The head of the 1 ← 0 band of ²⁷Al³¹P⁺

For the ⁴Σ⁻ state of ²⁷Al³¹P⁺, with electron spin ignored, let ρ = r/(2.502 Å) > 0 be the scaled bond length and z = 1 − 1/ρ. At rotational quantum number J, in cm⁻¹,

H_J = 0.1867(−d²/dρ² + J(J + 1)/ρ²) + V, V = 78500z² − 220000z³ + 158000z⁴ + 182000z⁵ + 1400000z⁶.

The constant B = 0.1867 belongs to the reduced mass 14.42 u. V was fitted to B3LYP/def2-TZVPP energies from 2.26 to 3.00 Å (rms error 0.5 cm⁻¹ about its unrounded minimum) and made to keep a single well outside that range; the rounded numbers define H_J.

Its eigenvalues are E(v, J), v = 0, 1, …. The R branch has lines R(J) = E(1, J + 1) − E(0, J). Find a J at which they stop rising and turn back, and prove it. All claims are about this model, not about experiment.

Bounds, including derived ones, are rounded outwards (lower ones down, upper ones up). Widths come from the rounded bounds, not all of which are printed.

An uncertified grid solution has rotational constants B₀ = 0.185051 and B₁ = 0.181730. With m = J + 1 the lines are then near 233.61 + 0.366781m − 0.003321m², highest at J ≈ 54.2. The centrifugal term −4Dm³, with D = 0.1867²/78500 = 4.44×10⁻⁷, moves this to 52.0, and the grid's own lines peak at J = 51. A proof needs opposite signs for

R(51) − R(50) = E(1, 52) − E(1, 51) − E(0, 51) + E(0, 50),
R(52) − R(51) = E(1, 53) − E(1, 52) − E(0, 52) + E(0, 51).

Upper bounds alone decide neither. Sharp lower bounds up to v = 1 need a rough one on v = 2. Sturm's theorem gives V ≥ 41300(z + 0.0008)² − 1 on z < 1. This Kratzer potential has the exact levels 41300·1.0008²·(1 − g/n²) − 1, with g = 41300/0.1867 = 221210.498 and n = v + ½ + √(g + (J + ½)²). Hence E(2, 50) ≥ 899.3 (n = 475.533559), E(2, 51) ≥ 917.6 (n = 475.641362), E(2, 52) ≥ 936.3 (n = 475.751253) and E(2, 53) ≥ 955.3 (n = 475.863231).

At J = 52, the 2 functions ρ^(620.4 + k) exp(−610ρ), k = 0, 1, have Ritz values θ = 626.73, 851.59, rounded up. The residuals (H − θᵢ)φᵢ of the Ritz vectors have the Gram matrix

G ≈ [142.3, −78.50; −78.50, 503.8].

The distances to 936.3 are d = 309.6, 84.71. Lehmann's lower bounds are the eigenvalues of the matrix form of Temple's formula,

θᵢδᵢⱼ − Gᵢⱼ/√(dᵢdⱼ) ≈ [626.27, 0.48; 0.48, 845.64],

namely E(0, 52) ≥ 626.26 and E(1, 52) ≥ 845.64.

The table's first two rows take their upper bounds from ρ^620.4 to ρ^621.4, times exp(−610ρ), and each later row adds one power at either end. Widths of enclosures are relative to 2B = 0.3734, the spacing of lines near the band's origin. Bounds that are not printed are kept to 7 decimals. Lehmann's times leave out optimizing the Kratzer potential and the exponents.

lower bounds | width of E(0, 52) | width of E(1, 52) | R(51) − R(50) | R(52) − R(51) | time
Kratzer | 8690% | 23000% | [−119, 119] | [−118, 119] | 200 ms
Lehmann, 2 functions | 126% | 1590% | [−7, 7] | [−7, 7] | 20 ms
Lehmann, 4 functions | 5.5% | 1540% | [−6, 6] | [−6, 6] | 30 ms
Lehmann, 6 functions | 0.67% | 14% | [−0.06, 0.06] | [−0.07, 0.05] | 30 ms
Lehmann, 8 functions | 0.0051% | 0.48% | [−0.0016, 0.0019] | [−0.0096, −0.0057] | 30 ms
Lehmann, 10 functions | 8.0×10⁻⁵% | 0.081% | [−0.00004, 0.00058] | [−0.00787, −0.00725] | 40 ms
Lehmann, 12 functions | 5.4×10⁻⁵% | 0.00059% | [0.0002683, 0.0002731] | [−0.0075572, −0.0075527] | 50 ms
Lehmann, 14 functions | 2.7×10⁻⁵% | 0.00013% | [0.0002701, 0.0002712] | [−0.0075557, −0.0075545] | 60 ms

Both signs are first decided with 12 functions. The last row gives

J | E(0, J) | E(1, J + 1) | R(J)
50 | [588.9021060, 588.9021061] | [832.2132753, 832.2132757] | [243.3111692, 243.3111697]
51 | [607.5331109, 607.5331110] | [850.8445508, 850.8445513] | [243.3114398, 243.3114404]
52 | [626.5193757, 626.5193758] | [869.8232605, 869.8232610] | [243.3038847, 243.3038853]

So the R branch of ²⁷Al³¹P⁺ turns back at J = 51, about 9.70 cm⁻¹ above the band's origin. The rigid estimate 54.2 is 3 lines too late, and the corrected one, 52.0, is 1 line too late.

Gaps and ratios use the printed bounds unless stated. Intermediate decimals and uncertified values are each rounded from full precision, but the formula for the lines and both estimates of J use the printed constants.